The best order of 6 unequal ions in a linear harmonic trap

6 classical particles move on the x axis: 3 of kind A (charge q = 1, trap energy x²), 2 of kind B (charge q = 2, trap energy 0.5x²) and 1 of kind C (charge q = 4, trap energy x²). A pair at distance r adds qq′/r. Find the order in the ground state, and enclose its energy E₀.

Bounds, including the cost of other orders, are rounded outwards (lower ones down, upper ones up), and the closest rival's energy down and its slack up. Percentages come from the printed bounds.

Clusters first. Write each trap energy as kx²/2. The k total 10, so Lagrange's identity bounds the trap energy below by Σ_pairs kk′r²/20, and each pair can be minimized alone.
pair | number | energy | best r | minimum
AA | 3 | (1/5)r² + 1/r | 1.357 | 1.1052
AB | 6 | (1/10)r² + 2/r | 2.154 | 1.3925
AC | 3 | (1/5)r² + 4/r | 2.154 | 2.7850
BB | 1 | (1/20)r² + 4/r | 3.42 | 1.7544
BC | 2 | (1/10)r² + 8/r | 3.42 | 3.5088
So E₀ ≥ 28.79. The sum of a triple's three such pair energies has the minimum (certified as below) AAA 3.699 (×1), AAB 4.113 (×6), AAC 7.065 (×3), BAB 4.598 (×3), BAC 7.783 (×6), BCB 9.564 (×1). Each pair lies in 4 triples, and dividing the total by 4 gives E₀ ≥ 29.90. The 15 clusters of 4, divided by 6, give 31.19. The 6 clusters of 5, divided by 4, give 32.50.

In a fixed order each pair energy is convex in x′ − x, so it lies above its tangent at trial positions, a constant force qq′/r². The particles then decouple. With G the net force on one from the others, minimizing kx²/2 − Gx gives E ≥ E_trial − Σ (kx − G)²/(2k) for that whole order. Take BBAAAC at −3.02, −1.61, −0.6, 0.05, 0.71, 2.14. For each later particle, a row gives the distance, the pair energy and the force on that particle.
B₁ | 1.41, 2.83688, 2.012 | 2.42, 0.82645, 0.3415 | 3.07, 0.65147, 0.2122 | 3.73, 0.53619, 0.1438 | 5.16, 1.55039, 0.3005
B₂ | 1.01, 1.9802, 1.9606 | 1.66, 1.20482, 0.7258 | 2.32, 0.86207, 0.3716 | 3.75, 2.13333, 0.5689
A₃ | 0.65, 1.53846, 2.3669 | 1.31, 0.76336, 0.5827 | 2.74, 1.45985, 0.5328
A₄ | 0.66, 1.51515, 2.2957 | 2.09, 1.91388, 0.9157
A₅ | 1.43, 2.7972, 1.9561
particle | G | kx | slack
B₁ | −3.01 | −3.02 | 5.0×10⁻⁵
B₂ | −1.6149 | −1.61 | 1.2×10⁻⁵
A₃ | −1.1803 | −1.2 | 9.7×10⁻⁵
A₄ | 0.0935 | 0.1 | 1.1×10⁻⁵
A₅ | 1.4377 | 1.42 | 7.8×10⁻⁵
C₆ | 4.274 | 4.28 | 9.0×10⁻⁶
The rows' pair energies sum to 6.40138 + 6.18042 + 3.76167 + 3.42903 + 2.7972, and the trap adds 11.30245. The minimum for BBAAAC is therefore in [33.8718, 33.8722].

trial for BBAAAC | lower | upper | gap/E₀
equal spacing 1 from −2.9, matched to the equilibrium | 21 | 36 | 44%
equilibrium rounded to 0.1 | 33.53 | 33.91 | 1.1%
equilibrium rounded to 0.01 | 33.87188 | 33.87215 | 0.00080%
equilibrium rounded to 0.001 | 33.872051 | 33.872079 | 8.3×10⁻⁵%
Measured from the final upper bound, the cluster bounds leave 15%, 12%, 7.9% and 4.1%.

The closest rival, BAAACB, taken at −2.5, −1.2, −0.5, 0.1, 1.3, 3.1, has the unbalanced forces −0.161, 0.203, −0.626, 0.465, 0.137, −0.019, so it can't go below its energy less its slack, 34.599 − 0.181 = 34.418. Certifying all 30 orders (up to reflection) at their equilibria, in interval arithmetic, took 0.05 s. The table has the lowest 14 and the highest two.
rank | order | spacings | E, at least
1 | BBAAAC | 1.41, 1.01, 0.65, 0.66, 1.43 | 33.872075
2 | BAAACB | 1.34, 0.68, 0.65, 1.20, 1.79 | 34.582
3 | BAAABC | 1.33, 0.67, 0.63, 0.88, 1.56 | 35.34
4 | BABAAC | 1.31, 0.79, 0.83, 0.66, 1.42 | 35.60
5 | BAABAC | 1.33, 0.66, 0.78, 0.81, 1.42 | 36.02
6 | BAACAB | 1.35, 0.68, 1.06, 1.06, 1.37 | 36.35
7 | ACAABB | 1.04, 1.13, 0.66, 1.02, 1.40 | 37.64
8 | ABAACB | 0.78, 0.89, 0.65, 1.20, 1.78 | 37.85
9 | ABAABC | 0.78, 0.88, 0.63, 0.88, 1.54 | 38.62
10 | AAACBB | 0.69, 0.63, 1.05, 1.49, 1.36 | 39.05
11 | AACABB | 0.69, 1.00, 1.07, 1.04, 1.38 | 39.17
12 | ABBAAC | 0.74, 1.03, 0.81, 0.65, 1.42 | 39.21
13 | AABACB | 0.67, 0.74, 0.82, 1.20, 1.76 | 39.25
14 | ABABAC | 0.76, 0.88, 0.78, 0.79, 1.41 | 39.45
29 | AABCBA | 0.65, 0.71, 1.26, 1.31, 0.72 | 45.56
30 | AABBCA | 0.64, 0.70, 0.97, 1.29, 0.98 | 45.60
The first equilibrium's energy is at most 33.872076. So 33.872075 ≤ E₀ ≤ 33.872076, and the ground state is BBAAAC. Any inequivalent order costs at least 0.70 more, about 2.1% of E₀.